3-state Potts model on the star lattice, with J₁, J₂, J₃, J₄ and J₆

The infinite star lattice has sites (0,−5), (−5,0), (5,0), (3,1), (1,3), (0,5), repeated with periods (4,4) and (−4,8), with metric R² = x² + xy + y². Each site has one of 3 colours s, and H = Σ J δ(sᵢ, sⱼ), counting each pair once, with couplings labelled by symmetry class.

class | R² | example | pairs per site
1 | 3 | (5,0) to (3,1) | 1
2 | 4 | (3,1) to (1,3) | 1/2
3 | 13 | (5,0) to (1,3) | 2
4 | 25 | (5,0) to (0,5) | 1
6 | 28 | (5,0) to (−1,4) | 1

Bound the ground-state energy per site, E₀, for (J₁, J₂, J₃, J₄, J₆) = (4, −4, −3, 1, 3), (10, 8, 6, 3, 2), (4, 4, 2, −1, 1) and (5, 2, −3, 2, 1).

With spatial averages P = ⟨δ(sᵢ, sⱼ)⟩, the energy per site is E = J₁P₁ + (1/2)J₂P₂ + 2J₃P₃ + J₄P₄ + J₆P₆. An inequality that holds in every state of a small cluster can be averaged over all the cluster's symmetry images. That makes it a linear constraint on these moments in any configuration, periodic or not. Below, a, b, c, … are the values on a cluster's sites, in order, and brackets give the classes of their pairs. Each step adds a constraint that the last optimum violates, and minimizes E again. The steps were picked from a wider search, with the final certificate known.

For (4, −4, −3, 1, 3), E = 4P₁ − 2P₂ − 6P₃ + P₄ + 3P₆. Term by term, E ≥ −8 at the moments (P₁, P₂, P₃, P₄, P₆) = (0, 1, 1, 0, 0).
On the triangle a (4,−1), b (5,0), c (1,3) [ab in class 1; ac, bc in 3], weights 1, 1, −1 give ⟨Σ N²⟩ = 3 + 2P₁ − 4P₃ ≥ 1, or L₁ = 1 + P₁ − 2P₃ ≥ 0. Here N is the total weight of the sites of one colour, and 3 integers with a given sum have the least Σ N² when as equal as possible. It was −1 at the last optimum; now linear programming gives E ≥ −5 at (0, 1, 1/2, 0, 0).
On the triangle a (5,0), b (3,1), c (1,3) [ab in 1; bc in 2; ac in 3], weights 1, 1, −1 give ⟨Σ N²⟩ = 3 + 2P₁ − 2P₂ − 2P₃ ≥ 1, or L₂ = 1 + P₁ − P₂ − P₃ ≥ 0. It was −1/2; now E ≥ −4 at (0, 1/2, 1/2, 0, 0).
On a (4,−1), b (5,0), c (3,1), d (1,3) [ab, ac, bc in 1; cd in 2; ad, bd in 3], weights 1, 1, 1, −1 give ⟨Σ N²⟩ = 4 + 6P₁ − 2P₂ − 4P₃ ≥ 1+1, or L₃ = 1 + 3P₁ − P₂ − 2P₃ ≥ 0. It was −1/2, but (1/3, 2/3, 2/3, 0, 0) still reaches −4.
On a (4,−1), b (5,0), c (1,3), d (0,5) [ab, cd in 1; ac, bc in 3; bd in 4; ad in 6], weights 1, 1, −1, 1 give ⟨Σ N²⟩ = 4 − 4P₃ + 2P₄ + 2P₆ ≥ 1+1, or L₄ = 1 − 2P₃ + P₄ + P₆ ≥ 0. It was −1/3; now E ≥ −11/3 at (1/3, 2/3, 2/3, 1/3, 0).
The certificate is E + 11/3 = (2/3)L₁ + (4/3)L₂ + (2/3)L₃ + L₄ + 2P₆, in which no term is negative. From above, a search of periodic cells suggests colour 1 at (−1,−8), (4,−3), (11,−3), (−8,−1), (5,0), (7,0), (3,1), (8,1), (1,3), (8,3), (−3,4), (0,5), (7,5), (0,7), (5,7), (1,8), (3,8), (−3,11); colour 2 at (1,−9), (8,−9), (0,−7), (7,−7), (0,−5), (5,−5), (1,−4), (3,−4), (−3,−1), (4,−1), (17,0), (19,0), (−16,1), (15,1), (−13,4), (9,4), (−8,9), (−1,9); otherwise colour 3, with periods (12,12), (−12,24) (54-site cell). Per cell 18 of 54, 18 of 27, 72 of 108, 18 of 54 and 0 of 54 pairs are alike, which matches the optimum, so E₀ = −11/3.
Relative to the ordering energy (a uniformly random configuration’s energy minus this one’s), 11/3, the gap went 118%, 36%, 9.1%, 9.1%, 0, and dropping one constraint reopens it to 9.1% (L₁), 9.1% (L₂), 9.1% (L₃) or 9.1% (L₄). For general couplings the multipliers are (J₂ − 2J₁ − 8J₃ − 8J₄)/6 on L₁, (−2J₁ − 2J₂ − 2J₃ − 2J₄)/3 on L₂, (4J₁ + J₂ + 4J₃ + 4J₄)/6 on L₃, J₄ on L₄ and J₆ − J₄ on P₆. Varying J₄ alone, the proof holds for 0 ≤ J₄ ≤ 3/2.

For (10, 8, 6, 3, 2), E = 10P₁ + 4P₂ + 12P₃ + 3P₄ + 2P₆. With L₁ to L₄, E ≥ 0 at (0, 0, 0, 0, 0).
On the sites of L₃, unit weights give ⟨Σ N²⟩ = 4 + 6P₁ + 2P₂ + 4P₃ ≥ 4+1+1, or L₅ = −1 + 3P₁ + P₂ + 2P₃ ≥ 0. It was −1; now E ≥ 10/3 at (1/3, 0, 0, 0, 0).
On a (5,0), b (3,1), c (1,3), d (0,5) [ab, cd in 1; bc in 2; ac, bd in 3; ad in 4], unit weights give ⟨Σ N²⟩ = 4 + 4P₁ + 2P₂ + 4P₃ + 2P₄ ≥ 4+1+1, or L₆ = −1 + 2P₁ + P₂ + 2P₃ + P₄ ≥ 0. It was −1/3; now E ≥ 4 at (0, 1, 0, 0, 0).
On the sites of L₄, unit weights give ⟨Σ N²⟩ = 4 + 4P₁ + 4P₃ + 2P₄ + 2P₆ ≥ 4+1+1, or L₇ = −1 + 2P₁ + 2P₃ + P₄ + P₆ ≥ 0. It was −1; now E ≥ 13/3 at (1/3, 0, 0, 1/3, 0).
On the parallelogram a (5,0), b (3,1), c (1,3), d (−1,4) [ab, cd in 1; bc in 2; ac, bd in 3; ad in 6], unit weights give ⟨Σ N²⟩ = 4 + 4P₁ + 2P₂ + 4P₃ + 2P₆ ≥ 4+1+1, or L₈ = −1 + 2P₁ + P₂ + 2P₃ + P₆ ≥ 0. It was −1/3; now E ≥ 19/4 at (1/4, 1/4, 0, 1/4, 1/4).
On a (4,−1), b (5,0), c (3,1), d (1,3), e (0,5) [ab, ac, bc, de in 1; cd in 2; ad, bd, ce in 3; be in 4; ae in 6], unit weights give ⟨Σ N²⟩ = 5 + 8P₁ + 2P₂ + 6P₃ + 2P₄ + 2P₆ ≥ 4+4+1, or L₉ = −2 + 4P₁ + P₂ + 3P₃ + P₄ + P₆ ≥ 0. It was −1/4; now E ≥ 5 at (1/3, 0, 0, 1/3, 1/3).
On a (4,−1), b (5,0), c (3,1), d (1,3), e (−1,4), f (0,5), with [ab] for δ(a, b), add these lines, whose means follow the arrows:
  3([ac] + [bc] + [de] + [df]) + [ab] + [ef] → 14P₁
  6[cd] → 6P₂
  4([ad] + [bd] + [ce] + [cf]) → 16P₃
  2([ae] + [bf]) → 4P₄
  2([af] + [be]) → 4P₆
Over 3⁶ states the least sum is 8, so L₁₀ = −4 + 7P₁ + 3P₂ + 8P₃ + 2P₄ + 2P₆ ≥ 0. It was −1/3; now E ≥ 21/4 at (1/4, 1/4, 0, 1/4, 1/2).
On the sites of L₁₀, add:
  2([ac] + [bc] + [de] + [df]) + [ab] + [ef] → 10P₁
  3[cd] → 3P₂
  2([ad] + [bd] + [ce] + [cf]) → 8P₃
  [ae] + [bf] → 2P₄
  [af] + [be] → 2P₆
Over 3⁶ states the least sum is 5, so L₁₁ = −5 + 10P₁ + 3P₂ + 8P₃ + 2P₄ + 2P₆ ≥ 0. It was −1/4; now E ≥ 16/3 at (1/3, 0, 0, 1/3, 1/2).
The certificate is E − 16/3 = L₆ + (2/3)L₁₀ + (1/3)L₁₁ + 2P₃. Take colour 1 where 2x + y ≡ 3 mod 4; colour 2 for 2; otherwise colour 3 (6-site cell). Per cell 2 of 6, 1 of 3, 0 of 12, 0 of 6 and 2 of 6 pairs are alike, and the moments are (1/3, 1/3, 0, 0, 1/3), so E₀ = 16/3.
Relative to the ordering energy, 31/3 − 16/3 = 5, the gap went 107%, 40%, 27%, 20%, 12%, 6.7%, 1.7%, 0, and dropping one constraint reopens it to 6.7% (L₆), 6.7% (L₁₀) or 1.7% (L₁₁).

For (4, 4, 2, −1, 1), E = 4P₁ + 2P₂ + 4P₃ − P₄ + P₆. With L₁ to L₁₁, E ≥ 2/3 at (1/3, 0, 0, 1, 1/3).
On (5,0), (3,1), (0,5) [ab in 1; bc in 3; ac in 4], weights −1, 1, 1 give ⟨Σ N²⟩ = 3 − 2P₁ + 2P₃ − 2P₄ ≥ 1, or L₁₂ = 1 − P₁ + P₃ − P₄ ≥ 0. It was −1/3; now E ≥ 4/5 at (1/5, 0, 1/5, 1, 1/5).
On (3,1), (−4,3), (1,3) [ac in 2; bc in 4; ab in a further class 7, with R² = 39], weights 1, −1, 1 give ⟨Σ N²⟩ = 3 + 2P₂ − 2P₄ − 2P₇ ≥ 1, or 1 + P₂ − P₄ − P₇ ≥ 0. On (1,−4), (−4,1), (3,1) [ab in 4; ac in 7; bc in a further class 9, with R² = 49], weights 1, −1, 1 give ⟨Σ N²⟩ = 3 − 2P₄ + 2P₇ − 2P₉ ≥ 1, or 1 − P₄ + P₇ − P₉ ≥ 0. On a (5,−5), b (1,−4), c (5,0), d (3,1), e (1,3) [cd in 1; de in 2; ab, ce in 3; ac in 4; ad in 6; bd in 7; ae, bc in a further class 8, with R² = 48; be in 9], weights −1, 1, 2, 1, 2 give ⟨Σ N²⟩ = 11 + 4P₁ + 4P₂ + 6P₃ − 4P₄ − 2P₆ + 2P₇ + 4P₉ ≥ 4+4+1, or 1 + 2P₁ + 2P₂ + 3P₃ − 2P₄ − P₆ + P₇ + 2P₉ ≥ 0. Adding these three with weights 3, 2 and 1 cancels P₇ and P₉ and leaves L₁₃ = 6 + 2P₁ + 5P₂ + 3P₃ − 7P₄ − P₆ ≥ 0. It was −1/5; now E ≥ 17/21 at (4/21, 1/21, 4/21, 1, 4/21).
The certificate is E − 17/21 = (5/7)L₅ + (22/21)L₈ + (1/3)L₁₂ + (1/21)L₁₃ + (1/3)(1 − P₄). Take colour 1 at (−1,−3), (4,−3), (7,0), (−4,3), (1,3), (1,8); colour 2 at (3,−4), (−3,−1), (3,1), (8,1), (−3,4), (0,7); otherwise colour 3, with periods (8,8), (−8,16) (24-site cell). Per cell 4 of 24, 2 of 12, 8 of 48, 24 of 24 and 4 of 24 pairs are alike, and the moments are (1/6, 1/6, 1/6, 1, 1/6), so 17/21 ≤ E₀ ≤ 5/6. The gap, (1/21)·(1/2) = 1/42, comes from L₁₃ = 1/2. The search did not close it.
Relative to the ordering energy, 10/3 − 5/6 = 5/2, the gap went 6.7%, 1.3%, 0.95%, and dropping one constraint widens it to 12% (L₅), 9.3% (L₈), 4.8% (L₁₂) or 1.3% (L₁₃). The simpler choice of colour 1 where x ≡ 0, 5, 7 mod 12; colour 2 for 4, 9, 11; otherwise colour 3 (18-site cell) has moments (0, 1, 0, 1, 0), so the certificate's nonzero term is L₁₃ = 4, and it lies (1/21)·4 = 4/21 above the lower bound.

For (5, 2, −3, 2, 1), E = 5P₁ + P₂ − 6P₃ + 2P₄ + P₆. With L₁ to L₁₃, E ≥ −36/13 at (1/13, 0, 7/13, 0, 1/13).
On the rectangle a (4,−1), b (5,0), c (−1,4), d (0,5) [ab, cd in 1; ac, bd in 4; ad, bc in 6], unit weights give ⟨Σ N²⟩ = 4 + 4P₁ + 4P₄ + 4P₆ ≥ 4+1+1, or L₁₄ = −1 + 2P₁ + 2P₄ + 2P₆ ≥ 0. It was −9/13; now E ≥ −5/2 at (0, 0, 1/2, 0, 1/2).
The certificate is E + 5/2 = 3L₁ + (1/2)L₁₄ + P₁ + P₂ + P₄. Take colour 1 where 5x + y ≡ 4, 8, 11, 19 mod 24; colour 2 for 5, 13, 16, 20; otherwise colour 3 (12-site cell). Per cell 0 of 12, 0 of 6, 12 of 24, 0 of 12 and 6 of 12 pairs are alike, which matches the optimum, so E₀ = −5/2.
Relative to the ordering energy, 1 + 5/2 = 7/2, the gap went 7.7%, 0, and dropping one constraint reopens it to 24% (L₁) or 7.7% (L₁₄). As P₆ = 1/2 + (1/2)L₁₄ − P₁ − P₄, any configuration within ε of E₀ has 1/2 − ε ≤ P₆ ≤ 1/2 + ε.

The searches whose results were kept took 0.4 s.